Bounds on Be₂Li⁹⁺ (line, R = 0.8 bohr) carried over from other molecules

Two electrons move in the continuum around fixed nuclei: Be(1), Li and Be(2) lie on a line in that order, with spacing R, where R = 0.8. In atomic units Ĥ = h₁ + h₂ + 1/r₁₂, with h = −∇²/2 − 4/r_Be(1) − 3/r_Li − 4/r_Be(2). Energies omit the nuclear repulsion, 2·12/0.8 + 16/1.6 = 40. The point group is D∞h, of whose rotations about the z axis only multiples of 45° are used to sort the states. How well do certified results for other charges and sizes bound the energy E of its lowest singlet and triplet, with no new integral?

Bounds are rounded outwards (lower ones down, upper ones up), with L/κ and its weighted sum rounded down and the cost of missing charge up. Percentages come from the printed numbers.

Let another molecule have the certified lower bound L, and fit on some of these centres when enlarged κ times. Scaling gives κT − ΣZ/r + 1/r₁₂ ≥ L/κ with its charges Z, where T is the kinetic energy. Averaging over equivalent placings shares those charges out. From a library of solved molecules of comparable charge and size, a linear program picks some, with weights w that use no more repulsion than Ĥ has (Σw ≤ 1), and leave a share t = 1 − Σwκ ≥ 0 of T. If charges totalling z are missing once w is rounded down, they and tT are bounded like a hydrogenic atom, which costs z²/t for singlets and 5z²/(8t) for triplets. Then E is at least Σ wL/κ less that cost. Each row names a molecule, its charges and the centres that it is put on, and κ is the first two centres' distance here over that in the molecule (rounded up if irrational).

singlets of diatomics | L | κ | Z at Be(1) | Z at Li | L/κ | w
Be₂⁶⁺ (4, 4) on Be(1), Li | −23.854 | 0.8/1 = 0.8 | 2 | 4 | −29.818 | 9/28
C₂¹⁰⁺ (6, 6) on Be(1), Li | −50.861 | 0.8/0.8 = 1 | 3 | 6 | −50.861 | 2/7
C₂¹⁰⁺ (6, 6) on Be(1), Be(2) | −43.354 | 1.6/1.5 = 16/15 | 6 | 0 | −40.645 | 9/28
O₂¹⁴⁺ (8, 8) on Be(1), Be(2) | −79.077 | 1.6/1 = 1.6 | 8 | 0 | −49.424 | 1/14
weighted sum |  | 1 | 4 | 3 | −40.7109 | 1

No charge is missing, so E ≥ −40.7109.

singlets of up to three centres | L | κ | Z at Be(1) | Z at Li | L/κ | w
Li₂He⁶⁺ (3, 2, 3) on Be(1), Li, Be(2) | −13.467 | 0.8/1.5 = 8/15 | 3 | 2 | −25.251 | 0.2
Li₂He⁶⁺ (3, 2, 3) on Be(1), Li, Be(2) | −16.278 | 0.8/1 = 0.8 | 3 | 2 | −20.348 | 0.5
C₃¹⁶⁺ (6, 6, 6) on Be(1), Li, Be(2) | −83.017 | 0.8/0.5 = 1.6 | 6 | 6 | −51.886 | 4/15
F₂¹⁶⁺ (9, 9) on Be(1), Be(2) | −102.462 | 1.6/0.8 = 2 | 9 | 0 | −51.231 | 1/30
weighted sum |  | 1 | 4 | 3 | −30.7682 | 1

No charge is missing, so E ≥ −30.7682. From above, the library's best singlet trial function for this shape, that of Li₂He⁶⁺ (3, 2, 3) on Be(1), Li, Be(2), with κ = 0.8, has T ≤ 7.316, 1/r₁₂ ≤ 0.872 and Σ1/r ≥ 3.078 at Be(1)/Be(2) and 2.998 at Li, so E ≤ 7.316/0.8² + (0.872 − 8·3.078 − 3·2.998)/0.8 ≤ −29.501.

triplets of diatomics | L | κ | Z at Be(1) | Z at Li | L/κ | w
BeLi⁵⁺ (4, 3) on Li, Be(1) | −17.246 | 0.8/1.25 = 0.64 | 1.5 | 4 | −26.947 | 0.587
O₂¹⁴⁺ (8, 8) on Be(1), Li | −88.981 | 0.8/0.6 = 4/3 | 4 | 8 | −66.736 | 0.081
O₂¹⁴⁺ (8, 8) on Be(1), Be(2) | −76.024 | 1.6/1.25 = 1.28 | 8 | 0 | −59.394 | 0.045
FO¹⁵⁺ (9, 8) on Be(1), Be(2) | −88.557 | 1.6/1 = 1.6 | 8.5 | 0 | −55.349 | 0.286
weighted sum |  | 0.99888 | 3.9955 | 2.996 | −39.7261 | 0.999

With z = 2·0.0045 + 0.004 and t = 0.00112, E ≥ −39.7261 − 0.0944 = −39.8205.

triplets of up to three centres | L | κ | Z at Be(1) | Z at Li | L/κ | w
Li₂He⁶⁺ (3, 2, 3) on Be(1), Li, Be(2) | −15.952 | 0.8/1 = 0.8 | 3 | 2 | −19.940 | 5/14
Be₃¹⁰⁺ (4, 4, 4) on Be(1), Li, Be(2) | −32.951 | 0.8/0.8 = 1 | 4 | 4 | −32.951 | 4/7
F₂¹⁶⁺ (9, 9) on Be(1), Be(2) | −102.357 | 1.6/0.8 = 2 | 9 | 0 | −51.179 | 1/14
weighted sum |  | 1 | 4 | 3 | −29.6063 | 1

No charge is missing, so E ≥ −29.6063. From above, the library's best triplet trial function for this shape, that of Li₂He⁶⁺ (3, 2, 3) on Be(1), Li, Be(2), with κ = 0.8, has T ≤ 8.681, 1/r₁₂ ≤ 0.629 and Σ1/r ≥ 3.354 at Be(1)/Be(2) and 2.565 at Li, so E ≤ 8.681/0.8² + (0.629 − 8·3.354 − 3·2.565)/0.8 ≤ −28.808.

Solving this system directly shows the losses. In brackets is each bound's distance from the direct upper bound, relative to the ionization energy (the ion's ground energy, from a separate trial function, less this level's upper bound: −15.538 + 29.641 = 14.103 for ¹Σg⁺, −15.538 + 28.915 = 13.377 for ³Σu⁺):

spin | direct enclosure | direct, without electron repulsion | carried lower bounds | carried upper bound
singlet | [−29.6419569, −29.6418689] | −31.086 (10%) | −40.7109 (78%), −30.7682 (8.0%) | −29.501 (1.0%)
triplet | [−28.9151608, −28.9151369] | −29.784 (6.5%) | −39.8205 (82%), −29.6063 (5.2%) | −28.808 (0.80%)